Bazley against Temple for masses 1.2, 1 and ∞ and charges −1, −1 and 2

In the 3D continuum (ħ = 1), three particles with masses 1.2, 1 and ∞ and charges −1, −1 and 2 have
H = 5p₁²/12 + p₂²/2 + 1/r₁₂ − 2/r₁₃ − 2/r₂₃.
E is the bottom of the spectrum, with particle 3 fixed.

Final and intermediate bounds are rounded outwards (lower ones down, upper ones up). Gaps come from the printed bounds.

1. Bazley's projection. Without 1/r₁₂ the ground state is exp(−2.4r₁₃ − 2r₂₃), at −2.4 − 2 = −4.4, and the next level is 3/2 higher. That alone gives E ≥ −4.4. The bare ground state has ⟨r₁₂⟩ = 3/4.8 + 3/4 − (3·2.4² + 7·2.4·2 + 3·2²)/(2·4.4³) ≤ 1.006, so by Cauchy–Schwarz 1/r₁₂ is at least 1/1.006 times its projector. That lifts this one state and leaves the next level where it is.
E ≥ −4.4 + min(1/1.006, 3/2) = −8566/2515 ≥ −3.406. It also shows that H's second level is at least −2.9.

2. Screened exponents. For ψ = exp(−2.2r₁₃ − 1.5r₂₃),
Hψ/ψ = −377/120 − 1/(6r₁₃) − 0.5/r₂₃ + 1/r₁₂.
1/r₁₃ has mean and standard deviation 2.2, and 1/r₂₃ has 1.5, independently. Particle 2's cloud has the potential 1/r − (1.5 + 1/r)e^(−3r), and ⟨1/r₁₂²⟩ = ∫k dk/((1 + k²/19.36)(1 + k²/9))².
⟨1/r₁₂⟩ = 2.2·1.5·(2.2² + 3·2.2·1.5 + 1.5²)/3.7³ ≈ 1.106884
⟨1/r₁₂²⟩ = 2·3.3²·7.09/2.59² − 8·3.3⁴·ln(2.2/1.5)/2.59³ ≈ 2.105993, so Var(1/r₁₂) ≈ 0.88080
⟨1/(r₁₂r₁₃)⟩ = 2.2²·1.5·5.2/3.7² ≈ 2.757633, so their covariance is about 0.32249
⟨1/(r₁₂r₂₃)⟩ = 1.5²·2.2·5.9/3.7² ≈ 2.133309, so their covariance is about 0.47298
H's mean is −377/120 − (1/6)·2.2 − 0.5·1.5 + 1.106884, between −3.152 and −3.151, so E ≤ −3.151. Its variance, about ((1/6)·2.2)² + (0.5·1.5)² + 0.88080 − (1/3)·0.32249 − 0.47298, is at most 0.9973.
Temple's inequality, mean − variance/(second level − mean), gives E ≥ −3.152 − 0.9973/(3.151 − 2.9) ≥ −7.126.

Result: −3.406 ≤ E ≤ −3.151. Relative to the trial state's total binding, 3.151, the gaps are 39.6% (no repulsion), 8.1% (Bazley) and 126% (Temple, screened exponents). A large basis gives −3.210 (uncertified), 0.196 above the lower bound and 0.059 below the upper. By Eckart's inequality, the ground state's weight in exp(−2.2r₁₃ − 1.5r₂₃) is at least (3.151 − 2.9)/(3.406 − 2.9) ≥ 0.49.

Second case. Three particles with masses 1.2, 1 and ∞ and charges −3/4, −1 and 2 have
H = 5p₁²/12 + p₂²/2 + 3/(4r₁₂) − 3/(2r₁₃) − 2/r₂₃.

1. Bazley's projection. Without 3/(4r₁₂) the ground state is exp(−1.8r₁₃ − 2r₂₃), at −1.35 − 2 = −3.35, and the next level is 1.0125 higher. That alone gives E ≥ −3.35. The bare ground state has ⟨r₁₂⟩ = 3/3.6 + 3/4 − (3·1.8² + 7·1.8·2 + 3·2²)/(2·3.8³) ≤ 1.156, so by Cauchy–Schwarz 3/(4r₁₂) is at least (3/4)/1.156 times its projector.
E ≥ −3.35 + min((3/4)/1.156, 1.0125) ≥ −2.7013. It also shows that H's second level is at least −2.3375.

2. Unscreened exponents. For ψ = exp(−1.8r₁₃ − 2r₂₃),
Hψ/ψ = −3.35 + 3/(4r₁₂).
1/r₁₃ has mean and standard deviation 1.8, and 1/r₂₃ has 2, independently. Particle 2's cloud has the potential 1/r − (2 + 1/r)e^(−4r), and ⟨1/r₁₂²⟩ = ∫k dk/((1 + k²/12.96)(1 + k²/16))².
⟨1/r₁₂⟩ = 1.8·2·(1.8² + 3·1.8·2 + 2²)/3.8³ ≈ 1.1835545
⟨1/r₁₂²⟩ = 2·3.6²·7.24/0.76² − 8·3.6⁴·ln(2/1.8)/0.76³ ≈ 2.3920253, so Var(1/r₁₂) ≈ 0.99122
⟨1/(r₁₂r₁₃)⟩ = 1.8²·2·5.8/3.8² ≈ 2.6027701, so their covariance is about 0.47237
⟨1/(r₁₂r₂₃)⟩ = 2²·1.8·5.6/3.8² ≈ 2.7922438, so their covariance is about 0.42513
H's mean is −3.35 + (3/4)·1.1835545, between −2.4624 and −2.4623, so E ≤ −2.4623. Its variance, about (9/16)·0.99122, is at most 0.5576.
Temple's inequality, mean − variance/(second level − mean), gives E ≥ −2.4624 − 0.5576/(2.4623 − 2.3375) ≥ −6.9304.

3. Screened exponents. For ψ = exp(−1.4r₁₃ − 1.8r₂₃),
Hψ/ψ = −731/300 − 1/(3r₁₃) − 0.2/r₂₃ + 3/(4r₁₂).
1/r₁₃ has mean and standard deviation 1.4, and 1/r₂₃ has 1.8, independently.
⟨1/r₁₂⟩ = 1.4·1.8·(1.4² + 3·1.4·1.8 + 1.8²)/3.2³ ≈ 0.981299
⟨1/r₁₂²⟩ = 2·2.52²·5.2/1.28² − 8·2.52⁴·ln(1.8/1.4)/1.28³ ≈ 1.64857, so Var(1/r₁₂) ≈ 0.68562
⟨1/(r₁₂r₁₃)⟩ = 1.4²·1.8·5/3.2² ≈ 1.72266, so their covariance is about 0.34884
⟨1/(r₁₂r₂₃)⟩ = 1.8²·1.4·4.6/3.2² ≈ 2.03766, so their covariance is about 0.27132
H's mean is −731/300 − (1/3)·1.4 − 0.2·1.8 + (3/4)·0.981299, between −2.5274 and −2.5273, so E ≤ −2.5273. Its variance, about ((1/3)·1.4)² + (0.2·1.8)² + (9/16)·0.68562 − 0.5·0.34884 − 0.3·0.27132, is at most 0.4773.
Temple's inequality gives E ≥ −2.5274 − 0.4773/(2.5273 − 2.3375) ≥ −5.0422.

4. Retuned exponents, aimed at Temple's bound. For ψ = exp(−1.48r₁₃ − 1.9r₂₃),
Hψ/ψ = −8153/3000 − 4/(15r₁₃) − 0.1/r₂₃ + 3/(4r₁₂).
1/r₁₃ has mean and standard deviation 1.48, and 1/r₂₃ has 1.9, independently.
⟨1/r₁₂⟩ = 1.48·1.9·(1.48² + 3·1.48·1.9 + 1.9²)/3.38³ ≈ 1.03673
⟨1/r₁₂²⟩ = 2·2.812²·5.8004/1.4196² − 8·2.812⁴·ln(1.9/1.48)/1.4196³ ≈ 1.84001, so Var(1/r₁₂) ≈ 0.76520
⟨1/(r₁₂r₁₃)⟩ = 1.48²·1.9·5.28/3.38² ≈ 1.92344, so their covariance is about 0.38908
⟨1/(r₁₂r₂₃)⟩ = 1.9²·1.48·4.86/3.38² ≈ 2.27286, so their covariance is about 0.30307
H's mean is −8153/3000 − (4/15)·1.48 − 0.1·1.9 + (3/4)·1.03673, between −2.5248 and −2.5247, so E ≤ −2.5247. Its variance, about ((4/15)·1.48)² + (0.1·1.9)² + (9/16)·0.76520 − 0.4·0.38908 − 0.15·0.30307, is at most 0.4212.
Temple's inequality gives E ≥ −2.5248 − 0.4212/(2.5247 − 2.3375) = −4.7748.

Result: −2.7013 ≤ E ≤ −2.5273. Relative to the trial state's total binding, 2.5273, the gaps are 32.6% (no repulsion), 6.9% (Bazley), 174% (Temple, unscreened exponents), 99.5% (Temple, screened exponents) and 88.9% (Temple, retuned exponents). A large basis gives −2.5618 (uncertified). By Eckart's inequality, the ground state's weight in exp(−1.4r₁₃ − 1.8r₂₃) is at least (2.5273 − 2.3375)/(2.7013 − 2.3375) ≥ 0.52.